E⊗e Jahn–Teller model with spin–orbit splitting: which of two sectors lies lower

A doublet (σz = ±1, σ₊ = σ₋† = |↑⟩⟨↓|) couples to the two circular components a and b of an untruncated vibration. In units of a's quantum,
H = a†a + b†b + 0.1σz + 0.8(aσ₊ + a†σ₋) + 0.8(b†σ₊ + bσ₋).
E₁ is the lowest energy among the states that H connects to |0,0,↑⟩ (no quanta in a, none in b), and E₂ the same for |0,1,↓⟩. Enclose E₂ − E₁.

Bounds are rounded outwards (lower ones down, upper ones up), and pivots are rounded down. Gaps come from the printed numbers.

First sector. bσ₋ annihilates |0,0,↑⟩, and a†σ₋ and b†σ₊ alternately generate |0,0,↑⟩, |1,0,↓⟩, |1,1,↑⟩, |2,1,↓⟩, |2,2,↑⟩, …. In this chain d(n) = ⟨n|H|n⟩ and β(n) = ⟨n−1|H|n⟩², counting sites from 0.
|j,j,↑⟩: d(2j) = j + j + 0.1 = 2j + 0.1, β(2j) = 0.64j.
|j+1,j,↓⟩: d(2j+1) = (j+1) + j − 0.1 = 2j + 0.9, β(2j+1) = 0.64(j+1).
Thus d = 0.1, 0.9, 2.1, 2.9, 4.1, 4.9, 6.1, 6.9, … and β = 0, 0.64, 0.64, 1.28, 1.28, 1.92, 1.92, 2.56, ….

Second sector. aσ₊ annihilates |0,1,↓⟩, and b†σ₊ and a†σ₋ alternately generate |0,1,↓⟩, |0,2,↑⟩, |1,2,↓⟩, |1,3,↑⟩, |2,3,↓⟩, ….
|j,j+1,↓⟩: d(2j) = j + (j+1) − 0.1 = 2j + 0.9, β(2j) = 0.64j.
|j,j+2,↑⟩: d(2j+1) = j + (j+2) + 0.1 = 2j + 2.1, β(2j+1) = 0.64(j+2).
Thus d = 0.9, 2.1, 2.9, 4.1, 4.9, 6.1, 6.9, 8.1, … and β = 0, 1.28, 0.64, 1.92, 1.28, 2.56, 1.92, 3.2, ….

In the first sector, ψ = (20, −15, 5, −2) has Σψ² = 654 and Σdψ² = 40 + 202.5 + 52.5 + 11.6 = 306.6, and the links subtract 2(300√0.64 + 75√0.64 + 10√1.28) ≥ 622.62, so ⟨H⟩ ≤ (306.6 − 622.62)/654 ≤ −0.483. For any weight q > 0, a link can lower the energy by at most qψ(n)² + (β/q)ψ(n−1)², by a completed square. So H ≥ diag R, with R(n) = d(n) − q(n) − β(n+1)/q(n+1) and q(0) = 0. In the second sector, q(2j) = j and q(2j+1) = j+2 give
R(2j) = 2j + 0.9 − j − 0.64 = j + 0.26,
R(2j+1) = 2j + 2.1 − (j+2) − 0.64 = j − 0.54.
Beyond site 3, R(n) ≥ R(5) = 1.46 ≥ x = 0.133, so there the pivots of H − x, eliminated inwards by p(n) = d(n) − x − β(n+1)/p(n+1), are at least q(n). From q(4) = 2, rounding down:
p(3): 3.967 − 1.28/2 → 3.327
p(2): 2.767 − 1.92/3.327 → 2.189
p(1): 1.967 − 0.64/2.189 → 1.674
p(0): 0.767 − 1.28/1.674 → 0.002
All are positive, so E₂ ≥ 0.133 > −0.483 ≥ E₁.

Conversely, for E₂, ψ = (50, −34, 12, −4) has Σψ² = 3816 and Σdψ² = 2250 + 2427.6 + 417.6 + 65.6 = 5160.8, and the links subtract 2(1700√1.28 + 408√0.64 + 48√1.92) ≥ 4632.4, so ⟨H⟩ ≤ (5160.8 − 4632.4)/3816 ≤ 0.139. For E₁, q(2j) = 1.25j and q(2j+1) = 1.25(j+1) give
R(2j) = 2j + 0.1 − 1.25j − 0.512 = 0.75j − 0.412,
R(2j+1) = 2j + 0.9 − 1.25(j+1) − 0.512 = 0.75j − 0.862.
Beyond site 3, R(n) ≥ R(5) = 0.638 ≥ x = −0.489, and from q(4) = 2.5:
p(3): 3.389 − 1.28/2.5 → 2.877
p(2): 2.589 − 1.28/2.877 → 2.144
p(1): 1.389 − 0.64/2.144 → 1.09
p(0): 0.589 − 0.64/1.09 → 0.001
Hence 0.616 ≤ E₂ − E₁ ≤ 0.139 + 0.489 = 0.628.

With more digits, and the two gaps' sum relative to the splitting of about 0.623:
last site kept | E₁ | E₂ | both gaps/splitting | decided | time
1 | [−0.57, −0.39] | [0.01, 0.22] | 0.63 | yes | 6 ms
2 | [−0.491, −0.470] | [0.132, 0.154] | 0.069 | yes | 6 ms
3 | [−0.4877, −0.4846] | [0.1347, 0.1384] | 0.011 | yes | 6 ms
4 | [−0.48639, −0.48617] | [0.13680, 0.13704] | 7.4e-4 | yes | 6 ms
5 | [−0.486336, −0.486319] | [0.136871, 0.136891] | 5.9e-5 | yes | 6 ms
So 0.623190 ≤ E₂ − E₁ ≤ 0.623227 from the last row, against 0.8 without the coupling. The last row's upper states have ⟨a†a⟩ ≈ 0.390, ⟨b†b⟩ ≈ 0.0520 and ⟨σz⟩ ≈ 0.325, against ⟨a†a⟩ ≈ 0.0444, ⟨b†b⟩ ≈ 1.35 and ⟨σz⟩ ≈ −0.391 (uncertified).

With the couplings scaled by λ:
λ | E₂ − E₁
0.25 | [0.784, 0.785]
0.5 | [0.742, 0.743]
0.75 | [0.685, 0.686]
1 | [0.623, 0.624]
1.25 | [0.558, 0.559]
1.5 | [0.494, 0.495]
2 | [0.376, 0.377]